Bose–Hubbard model on the two-leg ladder at fixed chemical potential: moment bootstrap

Each site of the infinite two-leg ladder holds any number of bosons, n = b†b. A site has 2 leg bonds and 1 rung bond.
H = −Σ_leg (b_i†b_j + h.c.) − ¼ Σ_rung (b_i†b_j + h.c.) + 2 Σ n_i(n_i − 1).
Bound e, the lowest energy per site over all particle numbers.

Bounds and proved ranges are rounded outwards (lower ends down, upper ends up). Gaps come from the rounded bounds.

For a first lower bound, dropping (b_i − b_j)†(b_i − b_j) ≥ 0 from every bond leaves 2n(n − 1) − (9/4)n on each site. For n = 0, 1, 2, … this convex function starts 0, −9/4, −1/2, 21/4, so e ≥ −9/4.

Trial states give the upper bounds −1.011 from a mean-field product with ⟨n⟩ = 0.83 and |⟨b⟩| = 0.83; −1.070 from a product of clusters of 4 sites; −1.057, −1.101, −1.109 and −1.110 from matrix-product states of bond dimension 2, 4, 8 and 12.

The bootstrap works with the moments of a large periodic lattice's ground state, which stays a ground state when averaged over the space group, complex conjugation and the global phase. Let 1 be a neighbour of site 0 across a leg bond and 2 be a neighbour across a rung bond, and average over the choices. Then
e = 2⟨b†²b²⟩ − 2⟨b₀†b₁⟩ − ¼⟨b₀†b₂⟩.
Minimizing this under constraints that the ground state obeys gives a lower bound. For any operators O, the matrix ⟨O†O′⟩ is positive (positivity), and ⟨[H, O]⟩ = 0 (stationarity). As no O can lower the energy, the matrix G(O, O′) = ½⟨O†[H, O′] + O′†[H, O]⟩ is positive too (stability). For example,
G(b, b) = −4⟨b†²b²⟩ + 2⟨b₀†b₁⟩ + ¼⟨b₀†b₂⟩
G(b†, b†) = 8⟨n⟩ + 4⟨b†²b²⟩ − 2⟨b₀†b₁⟩ − ¼⟨b₀†b₂⟩
G(n, n) = 2⟨b₀†b₁⟩ + ¼⟨b₀†b₂⟩
G(b², b²) = −4⟨b†²b²⟩ − 8⟨b†³b³⟩ + 4⟨b₀†²b₀b₁⟩ + ½⟨b₀†²b₀b₂⟩
G(b†b², b†b²) = −4⟨b†²b²⟩ − 12⟨b†³b³⟩ − 4⟨b†⁴b⁴⟩ + 4⟨b₀†²b₀b₁⟩ + ½⟨b₀†²b₀b₂⟩ + 2⟨b₀†³b₀²b₁⟩ + ¼⟨b₀†³b₀²b₂⟩
G(b†², b†²) = 8 + 64⟨n⟩ + 52⟨b†²b²⟩ + 8⟨b†³b³⟩ − 8⟨b₀†b₁⟩ − ⟨b₀†b₂⟩ − 4⟨b₀†²b₀b₁⟩ − ½⟨b₀†²b₀b₂⟩
G(b, b†b²) = −4⟨b†²b²⟩ − 4⟨b†³b³⟩ + 2⟨b₀†²b₀b₁⟩ + ¼⟨b₀†²b₀b₂⟩

The first rung is positivity for the operators 1, b₀², b₀³, and b, b† and n on site 0 and its 3 neighbours. Later rungs add stationarity and stability, which grow with the moments in use, and these groups of operators with their adjoints (not counting any that the first rung has):
hops (6 operators): b_i†b_j, n_j on bonds at site 0
far (48 operators): b within seven steps
two-step (14 operators): b_i†b_k for two-step paths that contain site 0
cubics (32 operators): b_i, n_i b_i, n_i b_j, b_i†b_j² on the hops' bonds
pairs (13 operators): b_i², b_i b_j there
quartics (19 operators): b_i†²b_i², b_i†²b_i b_j, n_i n_j there
integers: ⟨O†(n₀ − m)(n₀ − m − 1)O′⟩ is positive, for m = 0…3 and O of degree 2 or less
Each dual certificate is checked in interval arithmetic. Its residual is controlled by a priori bounds ⟨b†ᵏbᵏ⟩ ≤ 1.6, 0.88, 0.83, 0.83, … for k = 1, 2, …, which follow from G(bᵏ, bᵏ) ≥ 0.

Each row keeps the earlier constraints. Where there was a choice, the first column shows the gap that each candidate would leave, and the best was taken. Gaps to −1.110 are relative to the size of the best trial state's hopping energy, which is 1.64.
gap if added | added | moments | largest matrix | e ≥ | gap | seconds (other candidates excluded)
– | first rung | 11 | 5 | −2.258 | 70% | 0.03
– | stationarity and stability | 17 | 5 | −2.258 | 70% | 0.03
hops 16%, far 70%, two-step 42%, cubics 14%, pairs 70%, quartics 68%, integers 70% | cubics | 75 | 20 | −1.336 | 14% | 0.05
hops 9.8%, far 11%, two-step 11%, pairs 12%, quartics 11%, integers 10% | hops | 96 | 20 | −1.270 | 9.8% | 0.07
far 8.8%, two-step 7.7%, pairs 9.0%, quartics 8.0%, integers 8.6% | two-step | 146 | 25 | −1.236 | 7.7% | 0.1
far 6.3%, pairs 6.6%, quartics 5.1%, integers 5.8% | quartics | 406 | 44 | −1.193 | 5.1% | 0.5
far 3.4%, pairs 4.8%, integers 4.8% | far | 887 | 44 | −1.165 | 3.4% | 3
pairs 3.0%, integers 3.0% | integers | 895 | 44 | −1.159 | 3.0% | 3
– | pairs | 895 | 44 | −1.159 | 3.0% | 3
The last rung has 133 stationarity equations. Its gap is 9.0% without stability, 5.2% without cubics, 4.7% without far, 4.5% without quartics, 4.3% without two-step, 4.2% without hops, 3.1% without stationarity and still 3.0% without integers or without pairs.

Some optimal moments of the first and last rungs follow. They are uncertified, and quantities at an optimum use their unrounded values. Extremizing a moment on the last rung, with the energy held below the best trial state's, proves a range for it. A dash marks a first-rung moment that isn't in e.
moment | first rung | last rung | proved range
⟨n⟩ | 1.06 | 0.87 | 0.77 to 0.98
⟨b†²b²⟩ | 0.07 | 0.25 | 0.17 to 0.35
⟨b₀†b₁⟩ | 1.06 | 0.75 | 0.65 to 0.82
⟨b₀†b₂⟩ | 1.06 | 0.67 | 0.37 to 0.79
⟨n₀n₁⟩ | – | 0.65 | 0.47 to 0.84
⟨b†³b³⟩ | – | 0.029 | 0.007 to 0.049
At the last optimum, G(b, b†b²)² ≤ G(b, b) G(b†b², b†b²) reads 0.277² ≤ 0.655 × 0.472. The density is strictly between 0 and 1, which excludes a Mott insulator of integer filling. Maximizing e under the same constraints, with no trial state, gives e ≤ −0.298. In all, −1.159 ≤ e ≤ −1.110. Fitted to the last rung's moments, the operator A ≈ b₀ + 0.96n₀b₀ − 0.59 Σ_leg b_j − 0.17 Σ_rung b_j + 0.022n₀ Σ_leg b_j + 0.035n₀ Σ_rung b_j − 0.16 Σ_leg n_j b_j − 0.049 Σ_rung n_j b_j has ⟨A†A⟩ = 0.0025 before rounding, against 0.87 for its first term alone, so its square is a nearly tight constraint.

With stationarity, stability, cubics, hops and two-step added, at other chemical potentials:
coefficient of Σ n | e ≥ | trial state's e | ⟨n⟩
2 | −0.046 | −0.023 | 0.09 to 0.34
1 | −0.476 | −0.397 | 0.37 to 0.77
−1 | −2.25 | −2.10 | 0.86 to 1.33
−2 | −3.52 | −3.35 | 1.10 to 1.59